The 4fδ level of OLi¹⁰⁺ at R = 1.2 bohr

An electron in ℝ³ has H = −½Δ − 8/r_A − 3/r_B in atomic units, with A and B fixed 1.2 apart. In ξ = (r_A+r_B)/1.2 and η = (r_B−r_A)/1.2, 4fδ has axial angular momentum m = 2, no node in ξ and one node in η. We enclose the 4fδ eigenvalue E.

Bounds are rounded outwards (lower ones down, upper ones up). Gaps and percentages come from the printed numbers, unless stated otherwise.

At R = 0 the level is the 4f state of charge 11, at −121/32. 3dδ and 4fδ never cross, so at large R they end at −32/9 (n = 3 on A) and −2 (n = 4 on A), 4fδ with parabolic numbers n₁ = 0, n₂ = 1.

With E = −(25/18)p², 2r_Ar_B(H−E) splits into
X = −∂(ξ²−1)∂ + 4/(ξ²−1) + p²(ξ²−1) − 13.2ξ on ξ > 1 and Y = −∂(1−η²)∂ + 4/(1−η²) + p²(1−η²) − 6η on |η| < 1.
Let α be X's lowest eigenvalue, and β Y's second. Both grow with p, and they cancel at the p of 4fδ. So any p and λ with α ≥ λ ≥ −β prove E ≥ −(25/18)p², and the reverse inequalities prove the reverse.

For a lower bound take p = 1.64 and λ = −13.8, and put ν = 13.2/2p = 165/41 and x = 3.28(ξ−1). Expand in Laguerre functions, f = x e^(−x/2) Σ cₖLₖ⁽²⁾(x), whose squared norms go as the binomials C(k+2,2). X is the diagonal 6.56(k+3/2) − ν(ν−1) − 13.2, plus D†D with D = x d/dx + x/2 − 124/41, minus 6.56/(x+6.56). D†D is a sum of squares that link neighbouring k. The last term is −1 plus more squares, since f²x/(x+6.56) is the minimum of (f−d)² + xd²/6.56 over a second series d with coefficients dₖ. Dropping the squares that reach k ≥ 2 can only lower X + 13.8. It leaves a diagonal tail ≥ 10.3 and this form, exact in the proof and rounded here:
−2.731c₀² + 11.49c₁² + (2.024c₀ + 3c₁)² + (c₀ − d₀)² + 3(c₁ − d₁)² + 0.4573(d₀ − d₁)².
Gaussian elimination, here and below on the exact form, gives the pivots 1.46 (d₀), 1.68 (c₀), 3.26 (d₁), 0.470 (c₁). Each negative one counts an eigenvalue under λ, and with no negative pivot, α ≥ −13.8.

On series Σ (2l+1)uₗPₗ⁽²⁾(η) of associated Legendre functions, Y − 13.8 has the form Σ C(l+2,4)[(2l+1)(l²+l−19.8)uₗ² + 6(l+3)(uₗ−uₗ₊₁)² + 2.6896(l+3)(l+4)(uₗ−uₗ₊₂)²/(2l+3)]. Dropping the squares that reach l ≥ 7 leaves a tail ≥ 36.2 and this symmetric 5×5 band matrix:
l | diagonal | to l+1 | to l+2 | pivot
2 | −27.47 | −30 | −11.53 | −27.5
3 | −0.2427 | −180 | −62.76 | 32.5
4 | 1054 | −630 | −205.4 | 197
5 | 6300 | −1680 | – | 1563
6 | 22087 | – | – | 17297
With one negative pivot, β ≥ 13.8 and E ≥ −(25/18)(1.64)² ≥ −3.736.

For an upper bound keep every square, but set the coefficients with k ≥ 2 or l ≥ 7 to zero, which can only raise α and β. At p = 1.62, λ = −13.9 and ν = 110/27, X + 13.9 gives
−3.104c₀² + 10.13c₁² + (2.074c₀ + 3c₁)² + 3(1.074c₁)² + (c₀ − d₀)² + 3(c₁ − d₁)² + 0.4630(d₀ − d₁)² + 1.852d₁²,
which is about −1.6 at (d₀, c₀, d₁, c₁) = (5, 8, −1, −2), so α < −13.9. Y − 13.9 gives Σ C(l+2,4)[(2l+1)(l²+l−19.9)uₗ² + 6(l+3)(uₗ−uₗ₊₁)² + 2.6244(l+3)(l+4)(uₗ−uₗ₊₂)²/(2l+3)]:
l | diagonal | to l+1 | to l+2 | pivot
2 | −28.25 | −30 | −11.25 | −28.3
3 | −5.264 | −180 | −61.24 | 26.6
4 | 1035 | −630 | −200.4 | −22.5
5 | 6768 | −1680 | – | 52644
6 | 26874 | – | – | 27624
With 2 negative pivots, β < 13.9 and E < −3.645.

Keeping N Laguerre and L Legendre terms, and tuning p, gives these bounds on E. The spreads are the distances between the two bounds on α, and on β, at the true p.
N | L | α spread | β spread | lower | upper | gap/(−E) | time
0 | 0 | – | – | −7.23 | none | – | 5 ms
2 | 3 | 0.2 | 2 | −4.21 | −3.65 | 15% | 7 ms
2 | 5 | 0.2 | 0.009 | −3.724 | −3.675 | 1.3% | 7 ms
3 | 5 | 1×10⁻⁵ | 0.009 | −3.6943 | −3.6922 | 0.057% | 7 ms
3 | 7 | 1×10⁻⁵ | 5×10⁻⁶ | −3.6922392 | −3.6922358 | 9.2×10⁻⁵% | 7 ms
4 | 9 | 1×10⁻⁷ | 7×10⁻¹⁰ | −3.692236809 | −3.692236779 | 8.1×10⁻⁷% | 8 ms
The first row, with no squares, solves 6p + 6.6/p − 43.56/p² = 8.2. With long cuts but one whole group of squares omitted, the bound is −5.44 without 6(1−η) (47% too low), −4.21 without D†D (14% too low), −4.20 without p²(1−η²) (14% too low) and −3.780 without the differences of the dₖ (2.4% too low).

Uncertified, the eigenfunctions of X and Y for 4fδ have ⟨ξ⟩ = 2.470, ⟨ξ²⟩ = 6.662, ⟨η⟩ = −0.001 and ⟨η²⟩ = 0.303. So ⟨1/r_A⟩ = (5/3)(2.470 − 0.001)/(6.662 − 0.303) = 0.647, ⟨1/r_B⟩ = (5/3)(2.470 + 0.001)/(6.662 − 0.303) = 0.648. Their unrounded values give ⟨−½Δ⟩ = 3.43 and, by the virial theorem, dE/dR = 0.22.

Changing B's charge at R = 1.2, cuts that reach a gap of 0.01% before rounding give:
Z_B | p | N | L | E
0 | 1.2 | 3 | 6 | [−2.0001, −1.9999]
0.75 | 1.3 | 3 | 6 | [−2.3762, −2.3760]
1.5 | 1.4 | 3 | 6 | [−2.7836, −2.7834]
2.25 | 1.5 | 3 | 6 | [−3.2223, −3.2222]
3 | 1.6 | 3 | 6 | [−3.6923, −3.6922]
3.75 | 1.7 | 3 | 6 | [−4.1934, −4.1933]
4.5 | 1.8 | 3 | 6 | [−4.7251, −4.7249]